Is there a complete gap above band 4 of a rhombohedral lattice with space group R3?

An atom in the infinite continuum has H = −∇² + V with

V = 0.8 [cos(x + z) + cos(y − z) + cos(x − y − z)] + 0.8 [sin(x − 2z) − sin(y + 2z) − sin(x − y + 2z)] − 0.4 [sin(2x − y) − sin(x − 2y) − sin(x + y)].

The coordinates are the phases bᵢ·r of the conventional cell's reciprocal basis, so ∇² = ∂x² + ∂x∂y + ∂y² + 0.25∂z², with energies in units of ħ²b₁²/2m. Reciprocal vectors G = (h, j, l) have integer entries with j + l − h divisible by 3, and |G|² = h² + hj + j² + 0.25l². Bound Δ = min E₅(k) − max E₄(k), over the whole Brillouin zone of the primitive cell. Γ is the point k = 0.

Bounds are rounded outwards (lower ones down, upper ones up), and squared distances are rounded up. Percentages and bounds on Δ come from the printed numbers, unless marked “before rounding” or “by slope”.

Term by term V ≥ −(0.8×3 + 0.8×3 + 0.4×3) = −6, and subdividing the cell proves V ≥ v = −4.23. Treated as separate oscillators (uncertified), the wells give Δ ≈ 0.31.

well at (in units of π) | per primitive cell | V | curvatures κ | quanta √(2κ) | lowest level
(0, 0, 1.20) | 1 | −4.22 | 2.11, 2.11, 2.78 | 2.05, 2.05, 2.36 | −0.99
(0, 0, 0.32) | 1 | −0.89 | 0.443, 0.443, 1.85 | 0.941, 0.941, 1.92 | 1.01

Symmetry and time reversal leave 1/6 of the zone, a polyhedron with corners (5/6, −5/12, 0), (5/12, 5/12, 0), (0, 0, 3/2), (0, 0, −3/2), (5/6, −1/6, −1/2), (2/3, 1/6, −1/2), (1/3, −1/6, 3/2), (1/3, −1/6, −3/2), (1/6, 1/6, 3/2) and (1/6, 1/6, −3/2), where |k|² ≤ 31/48. Plane waves up to a cutoff give upper bounds. On the rest H(k) ≥ d(G) = (|G| − |k|max)² − 4.23. If every d exceeds 0.9, subtracting Σ V|G⟩⟨G|V/(d − 0.9) over them (Schur) gives a lower matrix, whose levels below 0.9 are lower bounds at every k. Where a coarse search puts the edges, the two matrices give:

G² up to | waves | least d | E₄ at (1/2, 0, 1/2) | E₅ at Γ
4.25 | 27 | (√5 − 0.804)² − 4.23 ≈ −2.2 | ≤ 0.717, no lower bound | ≤ 0.837, no lower bound
7.25 | 69 | (√8 − 0.804)² − 4.23 ≈ −0.1 | ≤ 0.427, no lower bound | ≤ 0.562, no lower bound
12 | 143 | (√13.25 − 0.804)² − 4.23 ≈ 3.8 | [0.371, 0.384] | [0.5206, 0.5281]
19.25 | 281 | (√20 − 0.804)² − 4.23 ≈ 9.2 | [0.37992, 0.38004] | [0.526262, 0.526326]

With 281 waves, the symmetry points and corners show that Δ ≤ 0.527 − 0.379 = 0.148:

k | levels for V = 0 | lower bands, roughly | E₄ | E₅
Γ | 0, 5/4 (×6) | −1.40, 0.12, 0.12 | [0.316, 0.317] | [0.526, 0.527]
(1/2, 0, 1/2) | 5/16 (×2), 21/16 (×4) | −1.38, −0.13, 0.15 | [0.379, 0.381] | [0.744, 0.745]
(0, 1/2, 1) | 1/2 (×2), 3/4 (×2), 5/4 (×2) | −1.37, −0.05, −0.01 | [0.283, 0.285] | [0.575, 0.576]
(0, 0, 3/2) | 9/16 (×2), 17/16 (×6) | −1.36, 0.02, 0.02 | [0.064, 0.066] | [0.679, 0.680]
(5/6, −5/12, 0) | 25/48 (×3), 49/48, 61/48 (×2) | −1.37, −0.06, 0.01 | [0.293, 0.294] | [0.614, 0.615]
(5/6, −1/6, −1/2) | 31/48 (×4), 55/48 (×2) | −1.36, −0.02, 0.01 | [0.125, 0.126] | [0.695, 0.696]

In between, use that H(k) − |k|² is affine in k. Cut the domain into eight cells and freeze the four lowest states of each centre. Their top Ritz value is at least E₄ and convex in k, so the corners prove E₄ ≤ 1.799:

corners (worst 6 cells) | top Ritz value there
(5/6, −5/12, 0), (5/12, 5/12, 0), (0, 0, 3/2), (0, 0, −3/2) | 0.617, 0.651, 1.799, 1.663
(5/6, −5/12, 0), (0, 0, 3/2), (1/3, −1/6, 3/2), (1/6, 1/6, 3/2) | 1.477, 0.219, 0.174, 0.204
(5/6, −5/12, 0), (0, 0, −3/2), (1/3, −1/6, −3/2), (1/6, 1/6, −3/2) | 1.468, 0.201, 0.177, 0.196
(5/6, −5/12, 0), (5/12, 5/12, 0), (0, 0, 3/2), (1/6, 1/6, 3/2) | 1.236, 1.140, 0.506, 0.382
(5/6, −5/12, 0), (5/12, 5/12, 0), (2/3, 1/6, −1/2), (1/6, 1/6, −3/2) | 0.626, 0.516, 0.150, 1.146
(5/6, −5/12, 0), (5/6, −1/6, −1/2), (2/3, 1/6, −1/2), (1/6, 1/6, −3/2) | 0.544, 0.152, 0.173, 1.112

For E₅, cut the domain afresh, and in each cell add to the lower matrix a large multiple of the projector on the centre's four lowest states. That has rank four, so the least eigenvalue μ is still at most E₅. For any point c, μ − |k − c|² is concave in k, so its least value at the corners bounds the whole cell. With rounded entries this gives E₅ ≥ −0.457:

corners (worst 6 cells) | μ there | c | squared distance to c | least difference
(5/6, −5/12, 0), (5/12, 5/12, 0), (0, 0, 3/2), (0, 0, −3/2) | 0.506, 0.496, 0.084, 0.134 | (0, 0, 0.03) | 0.522, 0.522, 0.541, 0.586 | −0.457
(5/6, −5/12, 0), (0, 0, 3/2), (1/3, −1/6, 3/2), (1/6, 1/6, 3/2) | 0.188, 0.587, 0.678, 0.604 | (0.57, −0.29, 0.47) | 0.108, 0.509, 0.308, 0.453 | 0.078
(5/6, −5/12, 0), (5/12, 5/12, 0), (2/3, 1/6, −1/2), (1/6, 1/6, −3/2) | 0.503, 0.502, 0.655, 0.204 | (0.39, 0, −0.95) | 0.412, 0.412, 0.202, 0.117 | 0.087
(5/6, −5/12, 0), (0, 0, −3/2), (1/3, −1/6, −3/2), (1/6, 1/6, −3/2) | 0.203, 0.593, 0.685, 0.621 | (0.57, −0.28, −0.48) | 0.110, 0.504, 0.303, 0.443 | 0.089
(5/6, −5/12, 0), (5/6, −1/6, −1/2), (2/3, 1/6, −1/2), (1/6, 1/6, −3/2) | 0.514, 0.664, 0.622, 0.203 | (0.39, −0.03, −0.99) | 0.420, 0.215, 0.230, 0.110 | 0.093
(5/6, −5/12, 0), (5/12, 5/12, 0), (0, 0, 3/2), (1/6, 1/6, 3/2) | 0.322, 0.449, 0.532, 0.611 | (0.45, −0.1, 0.53) | 0.197, 0.322, 0.403, 0.312 | 0.125

Conversely, E₄ ≥ 0.3904 at about (0.208, 0.052, 0.094) and E₅ ≤ 0.5258 at (5/64, 0, 0), both found by the bisection below, so Δ ≤ 0.1354. The slack is the distance to that, as a share of its size. Now bisect the worst cell repeatedly, each half keeping its parent's bound if that is better. Here the corner values and distances aren't rounded. For comparison, the last column uses only that √(E + 4.23) has slope at most 1 in k, with at least as many cells.

cells | max E₄ ≤ | min E₅ ≥ | Δ ≥ | slack | time | Δ ≥, by slope
8 + 8 | 1.799 | −0.454 | −2.253 | 1764% | 1.5 s | −6.796
40 + 40 | 0.694 | 0.286 | −0.408 | 401% | 11 s | −3.611
200 + 200 | 0.446 | 0.517 | 0.071 | 48% | 52 s | −1.694
800 + 800 | 0.3980 | 0.5250 | 0.1270 | 6.2% | 200 s | −0.886

So 0.1270 ≤ Δ ≤ 0.1354, and the gap is complete. Before rounding, the cutoff's uncertainty in the two levels behind the upper bound makes up 1.5% of this interval. Discarding the cells whose bounds rule them out puts the minimum within 0.24 of (5/64, 0, 0), up to symmetry. The symmetry points and corners alone overestimate Δ by at least 0.526 − 0.381 − 0.1354 = 0.0096. The oscillator estimate is about 2.3 to 2.4 times the gap.

The same proof at other depths gives:

V scaled by | max E₄ | min E₅ | Δ
0.25 | [1.272, 1.355] | [0.909, 0.938] | [−0.446, −0.334]
0.5 | [1.033, 1.123] | [0.865, 0.874] | [−0.258, −0.159]
0.75 | [0.747, 0.819] | [0.735, 0.773] | [−0.084, 0.026]
1 | [0.3904, 0.3980] | [0.5250, 0.5258] | [0.1270, 0.1354]

The gap opens between 0.5 and 1 times this depth.